Weighted clusters for the spin-1/2 J–Q model on the stacked triangular lattice, J = (1, 0.5), Q = 0.5

Spins 1/2 sit on the infinite stacked triangular lattice (identical layers directly above each other). Its 3D cell has one site (A), and A(1,0,0) is A shifted by (1,0,0) cells. Each cell's four bonds form two symmetry classes:
class 1, J₁ = 1: A–A(1,0,0), A–A(0,1,0), A–A(1,−1,0) (in a layer, making sheets)
class 2, J₂ = 0.5: A–A(0,0,1) (between layers, making chains)
H = Σ J Sᵢ·Sⱼ − Q Σ R counts each bond once, with Q = 0.5 and ħ = 1. Each cell has a term R on the rings A–A(0,0,1)–A(0,1,1)–A(0,1,0), A–A(0,0,1)–A(1,−1,1)–A(1,−1,0) and A–A(0,0,1)–A(1,0,1)–A(1,0,0). On a ring 1–2–3–4, R = Π₁₂Π₃₄ + Π₁₄Π₂₃, with the singlet projector Πᵢⱼ = 1/4 − Sᵢ·Sⱼ. Bound the ground-state energy per site, e.

Bounds are rounded outwards (lower ones down, upper ones up). Gaps and percentages come from the printed numbers.

Let c₁, c₂ be the means of ⟨S·S⟩ over each class and r that of ⟨R⟩ over the rings. Then e = 3c₁ + 0.5 c₂ − 1.5 r. One bond has S·S = −3/4, 1/4 at total spin 0, 1, with levels −0.75, 0.25 in class 1; −0.375, 0.125 in class 2. R lies between 0 and 3/2. Term by term, e ≥ −6 × 0.75 − 0.375 = −4.8750.

Any state bounds e from above. These repeat a unit along the given cell vectors, perhaps with commuting or disjoint gates on top, so that interval arithmetic can evaluate them on the infinite lattice.
optimized unit | repeated by | e ≤
six unentangled spins | (2,−1,0) (1,1,0) (0,0,2) | −1.0859
one 16-site cluster | (3,−2,0) (1,2,0) (0,0,2) | −1.3736
one 16-site cluster joined by two 4-site, two 3-site and one 2-site gate | (3,−2,0) (1,2,0) (0,0,2) | −1.3743

For Anderson's cluster bound, spread one cell's total couplings, 3 for c₁, 0.5 for c₂ and −1.5 for r, over the matching terms in a cluster, to make an operator W. Averaged over its symmetry copies, ⟨W⟩ = e in the ground state, so e ≥ λ for its lowest eigenvalue λ. The weights can be tuned, and other terms added with weights that cancel over equivalent places, since neither changes that average. These are six of 39 clusters tried with tuned weights, each the best trade-off of bound and simplicity in its size range, except III, picked as a weaker contrast:
I, a square with two of its 20 neighbours: A, A(1,0,0), A(1,0,1), A(0,0,1), A(0,1,0), A(1,−1,0)
II, a class-1 bond with six of its twelve neighbours: A, A(1,0,0), A(0,1,0), A(1,−1,0), A(0,0,1), A(0,0,−1), A(1,0,1), A(1,0,−1)
III, a class-1 triangle with six of its 15 neighbours: A, A(1,0,0), A(0,1,0), A(0,0,1), A(0,0,−1), A(1,0,1), A(1,0,−1), A(0,1,1), A(0,1,−1)
IV, A with its eight neighbours and two further sites: A, A(−1,0,0), A(0,−1,0), A(−1,1,0), A(1,0,0), A(0,1,0), A(1,−1,0), A(0,0,1), A(0,0,−1), A(−1,0,1), A(−1,0,−1)
V, a class-1 triangle with ten of its 15 neighbours: A, A(1,0,0), A(0,1,0), A(1,1,0), A(1,−1,0), A(2,0,0), A(2,−1,0), A(0,0,1), A(0,0,−1), A(0,1,1), A(0,1,−1), A(1,0,1), A(1,0,−1)
VI, a class-2 bond with its 14 neighbours: A, A(0,0,1), A(0,0,−1), A(0,0,2), A(1,0,0), A(−1,0,0), A(0,1,0), A(0,−1,0), A(1,−1,0), A(−1,1,0), A(1,0,1), A(−1,0,1), A(0,1,1), A(0,−1,1), A(1,−1,1), A(−1,1,1)

The table has certified lower bounds on e, with the number of free weights in brackets. The gap is from a row's best bound to the best trial state's energy, relative to 1.1868, that state's depth below the infinite-temperature energy −0.1875.
cluster | sites | bonds by class | equal weights | tuned weights | added pair terms | added four-site terms | gap | seconds
I | 6 | 6+2 | −3.0416 | −2.6664 (2) | −2.6661 (3) | −2.6111 (4) | 104% | <0.1
II | 8 | 7+4 | −3.0159 | −2.0771 (2) | −2.0570 (3) | −2.0275 (6) | 55% | 0.3
III | 9 | 9+6 | −2.1465 | −2.1116 (1) | none free | −2.1062 (3) | 62% | 0.1
IV | 11 | 14+4 | −2.9828 | −1.8751 (8) | −1.8030 (18) | −1.7476 (160) | 31% | 18
V | 13 | 18+6 | −2.1072 | −1.7831 (10) | −1.7452 (21) | not run | 31% | 2
VI | 16 | 24+9 | −2.4656 | −1.7531 (4) | −1.7326 (6) | not run | 30% | 12
On VI, tuned weights close 65% of the gap from −2.4656 and added pair terms 1.9%. The 8 sites of II beat the 9 of III by 0.0787.

Number the sites of VI from 1 to 16. Each row's terms share its weight evenly.
for | terms | equal weight | mean in a ground state of that W | tuned weight
c₁ | 1–5, 1–6, 1–7, 1–8, 1–9, 1–10, 2–11, 2–12, 2–13, 2–14, 2–15, 2–16 | 1.5 | −0.073 | 2.02
c₁ | 5–7, 5–9, 6–8, 6–10, 7–10, 8–9, 11–13, 11–15, 12–14, 12–16, 13–16, 14–15 | 1.5 | −0.175 | 0.98
c₂ | 1–2 | 1/18 | −0.682 | −0.01
c₂ | 1–3, 2–4 | 1/9 | −0.047 | 1.38
c₂ | 5–11, 6–12, 7–13, 8–14, 9–15, 10–16 | 1/3 | −0.663 | −0.87
r | 1–2–11–5, 1–2–13–7, 1–2–15–9, 6–12–2–1, 8–14–2–1, 10–16–2–1 | −0.75 | 1.171 | −1.78
r | 6–12–14–8, 6–12–16–10, 7–13–11–5, 8–14–15–9, 9–15–11–5, 10–16–13–7 | −0.75 | 1.269 | 0.28
Equal weights let c₂ be −0.682 on 1–2 but −0.047 on the equivalent 1–3. Tuning gives these two terms the weights −0.010 and 0.69, and both means become −0.396 in a mixture of the tuned W's lowest states. For total Sᶻ = 0, 1, 2, 3, 4, W's lowest levels are −1.7534, −1.7503, −1.7503, −1.7503, −1.7503, and no other sector goes below the least of them. With these rounded weights, interval Cholesky factorization proves W ≥ −1.7535, so e ≥ −1.7535. The table's −1.7531 comes from a separate certificate, with the weights tuned to seven decimals.

That optimum still tells apart operators that the lattice makes equivalent. Added terms equalize the set below.
added terms | mean beforehand | weight
S·S on 1–11, 1–12, 1–13, 1–14, 1–15, 1–16, 2–5, 2–6, 2–7, 2–8, 2–9, 2–10 | 0.091 | −0.68
S·S on 3–5, 3–6, 3–7, 3–8, 3–9, 3–10, 4–11, 4–12, 4–13, 4–14, 4–15, 4–16 | 0.123 | 0.95
S·S on 5–13, 5–15, 6–14, 6–16, 7–11, 7–16, 8–12, 8–15, 9–11, 9–14, 10–12, 10–13 | 0.066 | −0.27
The seven earlier weights are now 2.42, 0.58, 0.17, 1.49, −1.16, −1.6, 0.1. With this rounding, W ≥ −1.7328, so e ≥ −1.7328, a gain of 0.0207. The table's −1.7326 comes from a separate certificate, with the weights tuned to seven decimals.

The best lower bound is the table's entry for VI with added pair terms, whose certificate isn't printed. So −1.7326 ≤ e ≤ −1.3743, which is 0.2884 to 0.6467 below the unentangled state's −1.0859. Diagonalizing 16 sites with periods (2,0,1) (2,−2,−1) (0,2,−2) gives an uncertified −1.5550.
uncertified mean | optimum of cluster VI | best trial state | difference × coefficient in e
c₁ | −0.1408 | −0.0699 | 0.2127
c₂ | −0.4111 | −0.3383 | 0.0364
r | 0.7365 | 0.6637 | 0.1092
The last column adds up to 0.3583, which is cluster VI's gap.

Retuning cluster V, without added terms, at other values of Q gives these bounds, beside its uncertified means:
Q | e ≥ | c₁ | c₂ | r
−0.1 | −0.6097 | −0.20 | −0.16 | 0.28
0.1 | −0.9130 | −0.18 | −0.34 | 0.64
0.3 | −1.3298 | −0.16 | −0.40 | 0.73
0.7 | −2.2508 | −0.13 | −0.43 | 0.79
0.9 | −2.7255 | −0.12 | −0.43 | 0.79
1.3 | −3.6853 | −0.11 | −0.44 | 0.80
Used as a trial state at another Q, the original ground state has energy e + (−3r)(Q − 0.5), which can't be below that row's bound. Since e ≤ −1.3743, Q = 1.3 gives r ≤ (−3.6853 + 1.3743)/(−2.4) ≤ 0.963 and Q = −0.1 gives r ≥ (−0.6097 + 1.3743)/1.8 ≥ 0.424.